A sum of squares for free fermions on a trigonal bipyramid

The c are fermion operators, and n = c†c. There are N particles. Enclose the lowest eigenvalue E₀ of
  (a) H = (c†₁c₂ + c†₁c₃ + c†₁c₄ + c†₁c₅ + c†₂c₃ + c†₂c₄ + c†₂c₅ + c†₃c₄ + c†₃c₅ + h.c.); N = 3
  (b) H = 2n₄ + 2n₅ − (c†₁c₂ + c†₁c₃ + c†₁c₄ + c†₁c₅ + c†₂c₃ + c†₂c₄ + c†₂c₅ + c†₃c₄ + c†₃c₅ + h.c.); N = 3
  (c) H = n₄ + n₅ + (2c†₁c₂ + 2c†₁c₃ + 2c†₁c₄ + 2c†₁c₅ + 2c†₂c₃ + 2c†₂c₄ + 2c†₂c₅ + 2c†₃c₄ + 2c†₃c₅ + h.c.); N = 3

Bounds are rounded outwards (lower ones down, upper ones up). Unless stated otherwise, percentages come from the rounded numbers as printed.

(a) The aim is to write the energy as a constant plus squares A†A, whose means cannot be negative. H is unchanged by complex conjugation and the site permutations (1 2 3), (1 2) and (4 5). Average the ground state over the group that these generate, and write ≃ between operators that then have equal means. Then H ≃ 6c†₁c₂ + 12c†₁c₄. Take
  A₁ = 4c₁ + 4c₂ + 4c₃ + c₄ + 6c₅
    A₁†A₁ = 16n₁ + 16n₂ + 16n₃ + n₄ + 36n₅ + (16c†₁c₂ + 16c†₁c₃ + 4c†₁c₄ + 24c†₁c₅ + 16c†₂c₃ + 4c†₂c₄ + 24c†₂c₅ + 4c†₃c₄ + 24c†₃c₅ + 6c†₄c₅ + h.c.) ≃ 48n₁ + 37n₄ + 96c†₁c₂ + 168c†₁c₄ + 12c†₄c₅
  A₂ = c†₁ − c†₄ − c†₅
    A₂†A₂ = 3 − n₁ − n₄ − n₅ + (c†₁c₄ + c†₁c₅ − c†₄c₅ + h.c.) ≃ 3 − n₁ − 2n₄ + 4c†₁c₄ − 2c†₄c₅
  (Σn − 3) ≃ −3 + 3n₁ + 2n₄, whose mean is 0
Let W = A₁†A₁ + 6A₂†A₂ − 14(Σn − 3), and compare it with the energy term by term:
operator | coefficient in W | in 16H
c†₁c₂ | 96 | 96
c†₁c₄ | 168 + 6·4 = 192 | 192
n₁ | 48 + 6·(−1) − 14·3 = 0 | 0
n₄ | 37 + 6·(−2) − 14·2 = −3 | 0
c†₄c₅ | 12 + 6·(−2) = 0 | 0
1 | 6·3 − 14·(−3) = 60 | 0
So 16H ≃ W − 60 + 3n₄. As ⟨W⟩ ≥ 0 and products of n's have means in [0, 1] and the other terms in [−½, ½], E₀ ≥ −15/4 = −3.75.

For an upper bound, take the state (unnormalized; a ket lists its sites' occupations, and its own creation operators stand in the order of those sites):
  5|11100⟩ − 3|11010⟩ − 3|11001⟩ + 3|10110⟩ + 3|10101⟩ − 3|01110⟩ − 3|01101⟩ on sites 1, 2, 3, 4 and 5, with ⟨c†₁c₂⟩ = ⟨c†₁c₃⟩ = ⟨c†₂c₃⟩ = −18/79, ⟨c†₁c₄⟩ = ⟨c†₁c₅⟩ = ⟨c†₂c₄⟩ = ⟨c†₂c₅⟩ = ⟨c†₃c₄⟩ = ⟨c†₃c₅⟩ = −15/79
This gives 6·(−18/79) + 12·(−15/79) = −288/79 from the hopping. So ⟨H⟩ = −288/79 ≤ −3.6455.

Hence −3.75 ≤ E₀ ≤ −3.6455, a gap of 2.9% of the energy that the trial state gains by hopping (3.646). Numerically (uncertified) E₀ ≈ −3.6458, so the lower bound has over 99% of the slack. Of the unrounded lower bound's slack in the ground state, in shares rounded to add up, the squares in turn hold 4%, 34%, and the leftover terms 62%.

(b) Average as before. Then H ≃ 4n₄ − 6c†₁c₂ − 12c†₁c₄. Take
  A₁ = c₁ + c₂ + c₃ − 2c₄ − 2c₅
    A₁†A₁ = n₁ + n₂ + n₃ + 4n₄ + 4n₅ + (c†₁c₂ + c†₁c₃ − 2c†₁c₄ − 2c†₁c₅ + c†₂c₃ − 2c†₂c₄ − 2c†₂c₅ − 2c†₃c₄ − 2c†₃c₅ + 4c†₄c₅ + h.c.) ≃ 3n₁ + 8n₄ + 6c†₁c₂ − 24c†₁c₄ + 8c†₄c₅
  A₂ = c†₁ + 10c†₂ + 10c†₃ + 4c†₄ + 4c†₅
    A₂†A₂ = 233 − n₁ − 100n₂ − 100n₃ − 16n₄ − 16n₅ − (10c†₁c₂ + 10c†₁c₃ + 4c†₁c₄ + 4c†₁c₅ + 100c†₂c₃ + 40c†₂c₄ + 40c†₂c₅ + 40c†₃c₄ + 40c†₃c₅ + 16c†₄c₅ + h.c.) ≃ 233 − 201n₁ − 32n₄ − 240c†₁c₂ − 336c†₁c₄ − 32c†₄c₅
  (Σn − 3) ≃ −3 + 3n₁ + 2n₄, whose mean is 0
Let W = 4A₁†A₁ + A₂†A₂ + 72(Σn − 3):
operator | in W | in 36H
c†₁c₂ | 4·6 − 240 = −216 | −216
c†₁c₄ | 4·(−24) − 336 = −432 | −432
n₄ | 4·8 − 32 + 72·2 = 144 | 144
n₁ | 4·3 − 201 + 72·3 = 27 | 0
c†₄c₅ | 4·8 − 32 = 0 | 0
1 | 233 + 72·(−3) = 17 | 0
So 36H ≃ W − 17 − 27n₁. Thus E₀ ≥ (−17 − 27)/36 = −11/9 ≥ −1.2223.

For an upper bound, take the state:
  5|11100⟩ + |11010⟩ + |11001⟩ − |10110⟩ − |10101⟩ + |01110⟩ + |01101⟩ on sites 1, 2, 3, 4 and 5, with ⟨c†₁c₂⟩ = ⟨c†₁c₃⟩ = ⟨c†₂c₃⟩ = −2/31, ⟨c†₁c₄⟩ = ⟨c†₁c₅⟩ = ⟨c†₂c₄⟩ = ⟨c†₂c₅⟩ = ⟨c†₃c₄⟩ = ⟨c†₃c₅⟩ = 5/31, ⟨n₄⟩ = ⟨n₅⟩ = 3/31
This gives −6·(−2/31) − 12·(5/31) = −48/31 from the hopping and 4·(3/31) = 12/31 from the site terms. So ⟨H⟩ = −36/31 ≤ −1.1612.

Hence −1.2223 ≤ E₀ ≤ −1.1612, a gap of 3.9% of the energy that the trial state gains by hopping (1.548). Numerically E₀ ≈ −1.1623, so the lower bound has 98% of the slack. The squares hold 23%, under 1%, and the leftover terms 77%.

(c) Average as before. Then H ≃ 2n₄ + 12c†₁c₂ + 24c†₁c₄. Take
  A₁ = 7c₁ + 6c₂ + 6c₃ + 11c₄ + c₅
    A₁†A₁ = 49n₁ + 36n₂ + 36n₃ + 121n₄ + n₅ + (42c†₁c₂ + 42c†₁c₃ + 77c†₁c₄ + 7c†₁c₅ + 36c†₂c₃ + 66c†₂c₄ + 6c†₂c₅ + 66c†₃c₄ + 6c†₃c₅ + 11c†₄c₅ + h.c.) ≃ 121n₁ + 122n₄ + 240c†₁c₂ + 456c†₁c₄ + 22c†₄c₅
  A₂ = 3c†₂ − 2c†₄ − 2c†₅
    A₂†A₂ = 17 − 9n₂ − 4n₄ − 4n₅ + (6c†₂c₄ + 6c†₂c₅ − 4c†₄c₅ + h.c.) ≃ 17 − 9n₁ − 8n₄ + 24c†₁c₄ − 8c†₄c₅
  (Σn − 3) ≃ −3 + 3n₁ + 2n₄, whose mean is 0
Let W = A₁†A₁ + A₂†A₂ − 37(Σn − 3):
operator | in W | in 20H
c†₁c₂ | 240 | 240
c†₁c₄ | 456 + 24 = 480 | 480
n₄ | 122 − 8 − 37·2 = 40 | 40
n₁ | 121 − 9 − 37·3 = 1 | 0
c†₄c₅ | 22 − 8 = 14 | 0
1 | 17 − 37·(−3) = 128 | 0
So 20H ≃ W − 128 − n₁ − 14c†₄c₅. Thus E₀ ≥ (−128 − 1 − 7)/20 = −34/5 = −6.8.

For an upper bound, take the state:
  7|11100⟩ − 4|11010⟩ − 4|11001⟩ + 4|10110⟩ + 4|10101⟩ − 4|01110⟩ − 4|01101⟩ on sites 1, 2, 3, 4 and 5, with ⟨c†₁c₂⟩ = ⟨c†₁c₃⟩ = ⟨c†₂c₃⟩ = −32/145, ⟨c†₁c₄⟩ = ⟨c†₁c₅⟩ = ⟨c†₂c₄⟩ = ⟨c†₂c₅⟩ = ⟨c†₃c₄⟩ = ⟨c†₃c₅⟩ = −28/145, ⟨n₄⟩ = ⟨n₅⟩ = 48/145
This gives 12·(−32/145) + 24·(−28/145) = −1056/145 from the hopping and 2·(48/145) = 96/145 from the site terms. So ⟨H⟩ = −192/29 ≤ −6.6206.

Hence −6.8 ≤ E₀ ≤ −6.6206, a gap of 2.5% of the energy that the trial state gains by hopping (7.283). Numerically E₀ ≈ −6.6235, so the lower bound has 98% of the slack. The squares hold 22%, 2%, and the leftover terms 76%.